An electron in a disc with a magnetic field, a flux line and a Neumann wall: Temple and Lehmann bounds

In effective atomic units, H = ½(−i∇ + A)² acts in the 2D continuum region r < 8, with ∂ψ/∂r = 0 at r = 8. The vector potential A_φ = 0.025r + 0.5/r describes a uniform field B = 0.05 and a line of 0.5 flux quanta at the centre. States go as e^(imφ). The wave function is regular at r = 0. Enclose E, the lowest level with m = −2. Levels are counted within that sector.

Bounds, including intermediate ones, are rounded outwards (lower ones down, upper ones up). Gaps and percentages come from the printed numbers.

If E < ρ ≤ E₂, the second level, then (H − E)(H − ρ) ≥ 0. That gives Temple's E ≥ ⟨H⟩ − variance/(ρ − ⟨H⟩) whenever ⟨H⟩ < ρ. Here ½(m/r + A_φ)² = 1.125/r² − 0.0375 + 0.0003125r², so the kinetic energy has angular momentum 3/2. Since −0.0375 + 0.0003125r² ≥ −0.0375, and the second level without it is at least 0.284, E₂ ≥ 0.2465. Rounding down, take ρ = 0.24.

Put r = 8x and write the radial function as r^(3/2) f(x). On 0 < x < 1,
  Hf = [−25x f″ − 100f′ − (120x − 64x³)f]/(3200x).
The measure is x⁴ dx, and f needs f′(1) = −(3/2)f(1). The first three basis functions are
  f₁ = 7 − 3x²,  Hf₁ = −9/320 + (101/400)x² − (3/50)x⁴
  f₂ = 11x² − 7x⁴,  Hf₂ = −55/64 + (179/160)x² + (193/400)x⁴ − (7/50)x⁶
  f₃ = 15x⁴ − 11x⁶,  Hf₃ = −(105/32)x² + (261/64)x⁴ + (57/80)x⁶ − (11/50)x⁸
i, j | ⟨fᵢ, fⱼ⟩ | ⟨fᵢ, Hfⱼ⟩ | ⟨Hfᵢ, Hfⱼ⟩
1, 1 | 24/5 | 20459/184800 | ≈0.00311059067
1, 2 | 376/99 | 705697/7207200 | ≈0.00589372587
2, 2 | 376/117 | 5151337/36036000 | ≈0.0259129209
1, 3 | 1336/429 | 49583/572000 | ≈0.00778558717
2, 3 | 536/195 | 1551003/9724000 | ≈0.0412366563
3, 3 | 536/221 | 7450681/36951200 | ≈0.0767442343

Alone, f₁ has ⟨H⟩ = 20459/887040 ≈ 0.023064 and variance 1.161e-4. Subtracting 1.161e-4/0.2169 ≈ 0.000535 gives E ≥ 0.022529.
The 2×2 secular equation ε² − 0.297883ε + 0.00623218 ≈ 0 has roots 0.022643 and 0.27525 (rounded up), so E ≤ 0.022643. Lehmann's vector, which maximizes the Temple bound, is near
  f = 7f₁ − f₂ = 49 − 32x² + 7x⁴,
  Hf = 53/80 + (519/800)x² − (361/400)x⁴ + (7/50)x⁶,
with ⟨H⟩ ≈ 0.0226561 and variance 3.967e-6. Subtracting 3.967e-6/0.2173 ≈ 0.0000183 gives E ≥ 0.0226378.
The 3×3 secular equation ε³ − 1.06596ε² + 0.224496ε − 0.00454776 ≈ 0 has roots 0.022640, 0.25473 and 0.78860 (rounded up), so E ≤ 0.022640. Lehmann's vector is near
  f = 112f₁ − 23f₂ + 3f₃ = 784 − 589x² + 206x⁴ − 33x⁶,
  Hf = 5317/320 − (1459/200)x² − (8933/1600)x⁴ + (2143/400)x⁶ − (33/50)x⁸,
with ⟨H⟩ ≈ 0.0226397936 and variance 3.095e-8. Subtracting 3.095e-8/0.2174 ≈ 0.0000001424 gives E ≥ 0.022639651.

More polynomials close the gap, which is given relative to Δ = E₂ − E ≈ 0.231:
functions | Ritz upper | Temple with Ritz's vector | Lehmann lower | gap/Δ | seconds
1 | 0.02307 | 0.02252 | 0.02252 | 0.0024 | 0.002
2 | 0.0226427 | 0.0226310 | 0.0226379 | 2.1e-5 | 0.002
3 | 0.022639705 | 0.022639613 | 0.022639651 | 2.3e-7 | 0.003
4 | 0.02263969447 | 0.02263969410 | 0.02263969423 | 1.0e-9 | 0.006

The lower bound that each floor gives, with three functions (the last is min Hψ/ψ for a polynomial with one node):
floor | ρ | Lehmann
potential's minimum | 0.2465 | 0.0226396596
local energy | 0.254 | 0.0226396933
At ρ = 0.24, raising the lower bound from 0.022639651 to 0.02263969423 closes 80% of the 3-function gap.

Local-energy bounds on the lowest level at five values of m:
m | lower | upper
1 | 0.09763 | 0.09764
0 | 0.03427 | 0.03428
−1 | 0.00927 | 0.00928
−2 | 0.02263 | 0.02264
−3 | 0.05444 | 0.05445
So E lies above the lowest level of m = −1, and below every level of m = 1, 0 and −3.